¹⁰⁸Sn in the d5/2–g7/2–s1/2–d3/2–h11/2 shell model with pairing and quadrupole forces

¹⁰⁸Sn is modelled as eight neutrons outside an inert ¹⁰⁰Sn core, in the finite basis of the orbits 1d5/2, 0g7/2, 2s1/2, 1d3/2 and 0h11/2 at ε = 0, 0.2, 2.4, 2.6 and 3 MeV. They interact only through pairing of time-reversed states, with G = 0.12 MeV (so that a J = 0 pair in one orbit gains (j + ½)G), and the force −0.04 MeV·(r₁r₂/b²)² P₂(cos θ₁₂) between distinct nucleons, for oscillator orbitals of length b. Bound the ground-state energy E, the lowest of 646,430 levels.

Bounds are rounded outwards (lower ones down, upper ones up). Gaps come from the printed numbers.

Some diagonal elements of the interaction V, in MeV:
d5/2–d5/2, J = 0, 2, 4: −0.64, −0.03, 0.14
d5/2–g7/2, J = 1…6: −0.24, −0.12, 0.05, 0.12, 0.13, −0.10
d5/2–s1/2, J = 2, 3: −0.04, 0.22
g7/2–g7/2, J = 0, 2, 4, 6: −0.77, −0.13, 0.10, 0.10
g7/2–s1/2, J = 3, 4: 0, 0
s1/2–s1/2, J = 0: −0.12
Between J = 0 pairs in d5/2, g7/2, s1/2, d3/2, h11/2, V ≈ [−0.64, −0.44, −0.60, −0.38, −0.51; −0.44, −0.77, −0.24, −0.60, −0.59; −0.60, −0.24, −0.12, −0.49, −0.29; −0.38, −0.60, −0.49, −0.48, −0.42; −0.51, −0.59, −0.29, −0.42, −1.13].

Average over all determinants of (d5/2)⁶ (g7/2)². Pair counts times means of the unrounded V are 15·0.0313 for d5/2–d5/2, 12·0.0034 for d5/2–g7/2 and 1·0.0240 for g7/2–g7/2. With Σε = 0.4, this centroid gives E ≤ 0.94.

H is the sum over 28 pairs of V + (ε₁ + ε₂)/7, whose lowest eigenvalues are at least −2.115 (J = 0⁺), −0.311 (J = 0⁺), −0.308 (J = 2⁺) and −0.284 (J = 1⁺). So E ≥ 28·(−2.115) ≥ −59.22. By Yang's bound one pair state holds at most 8·26/(2·32) = 13/4 pairs, so filling the multiplets gives E ≥ (13/4)·(−2.115) + (13/4)·(−0.311) + (65/4)·(−0.308) + (21/4)·(−0.284) ≥ −14.39.

Minimizing ⟨H⟩ over two-body density matrices that obey necessary conditions gives a lower bound. Coupled to good angular momentum, the matrix has 160 entries. D, Q and G require ⟨O†O⟩ ≥ 0 for O = aa, a†a† and a†a, and T1 and T2 require ⟨O†O + OO†⟩ ≥ 0 for a†a†a† and a†a†a, in blocks labelled by the rank and parity of O. Where a row's optimum clearly violates a block not yet imposed, one is named.
conditions | blocks, largest size | E ≥ | gap | violated eigenvalue | time
D | 17, 9 | −59.22 | 1701% | G(1⁺): −2.2 | 50 ms
DQ | 34, 9 | −59.22 | 1701% | G(1⁺): −2.2 | 0.1 s
DG | 37, 14 | −4.06 | 50% | T2(9/2⁺): −0.22 | 0.2 s
DQG | 54, 14 | −4.06 | 50% | T2(9/2⁺): −0.22 | 0.2 s
+T1 | 81, 37 | −3.63 | 37% | T2(3/2⁺): −0.076 | 2 s
+T2 | 112, 118 | −2.83 | 13% | – | 18 s
From above, Hartree–Fock (0.2 s) gives −0.47, seniority 0 (49 states, 60 ms) gives −1.88 and diagonalization in the better parity sector (323,682 states, 37 s) gives −2.40. So −2.83 ≤ E ≤ −2.40 MeV, with the lower bound from the +T2 row, whose own certificate isn't printed. Gaps to that upper bound are shares of 3.34 MeV, the trial state's gain below the centroid.

In the trial state, the DQG certificate's squares make up its gap of 1.66 MeV (G 56%, D 44%). Of its 20 G blocks, these matter most. Listed, from unrounded values, are the lowest eigenvalue at the DQ optimum, the MeV lost if the block is dropped, its squares' value in the trial state, and the main transitions in its leading square (where that is well determined).
block | eigenvalue | loss | value | transitions
(1⁺) | −2.22 | 1.1 | 0.19 | 95% h11/2→h11/2
(3⁺) | −2.22 | 0.77 | 0.18 | 93% h11/2→h11/2
(2⁺) | −2.06 | 0.36 | 0.36 | 28% d3/2→g7/2, 23% g7/2→d5/2, 20% d5/2→g7/2
(0⁺) | 1.08 | 0.096 | 0.08 | –
(4⁺) | −2.03 | 0.088 | 0.04 | 42% d3/2→d5/2, 30% s1/2→g7/2, 7% d3/2→g7/2
(5⁺) | −2.22 | 0.087 | 0.03 | 75% d3/2→g7/2, 11% g7/2→g7/2, 7% g7/2→d3/2
(2⁻) | −1.21 | 0.023 | 0.002 | 99% h11/2→g7/2
(3⁻) | −1.32 | 0.021 | 0.01 | 76% h11/2→d5/2, 23% h11/2→g7/2

The orbits' occupations (uncertified), and the number of pairs in the fullest J = 0 state, with I the total spin:
optimum | d5/2 | g7/2 | s1/2 | d3/2 | h11/2 | pairs | ⟨I²⟩
DQ | 2.22 | 2.48 | 0.64 | 1.04 | 1.62 | 28.00 | −725.3
DQG | 3.14 | 4.03 | 0.22 | 0.36 | 0.25 | 1.93 | 0.1
+T1 | 3.22 | 3.84 | 0.18 | 0.33 | 0.42 | 2.07 | 0.1
+T2 | 3.50 | 3.89 | 0.16 | 0.25 | 0.20 | 1.99 | 1.0
Hartree–Fock | 3.88 | 3.89 | 0.08 | 0.15 | 0 | 0.63 | 17.8
seniority 0 | 3.65 | 3.98 | 0.08 | 0.12 | 0.16 | 2.39 | 0
diagonalization | 3.55 | 3.98 | 0.12 | 0.20 | 0.15 | 2.14 | 0

With ⟨H⟩ ≤ −2.4 added, the last rung proves that the lowest state has, on average, 2.35 to 4.58 nucleons in d5/2, 2.86 to 5.07 in g7/2, 0.00 to 0.52 in s1/2, 0.01 to 0.71 in d3/2 and 0.00 to 0.79 in h11/2. So d5/2 holds at least 1.42 fewer than the 6 of simple filling.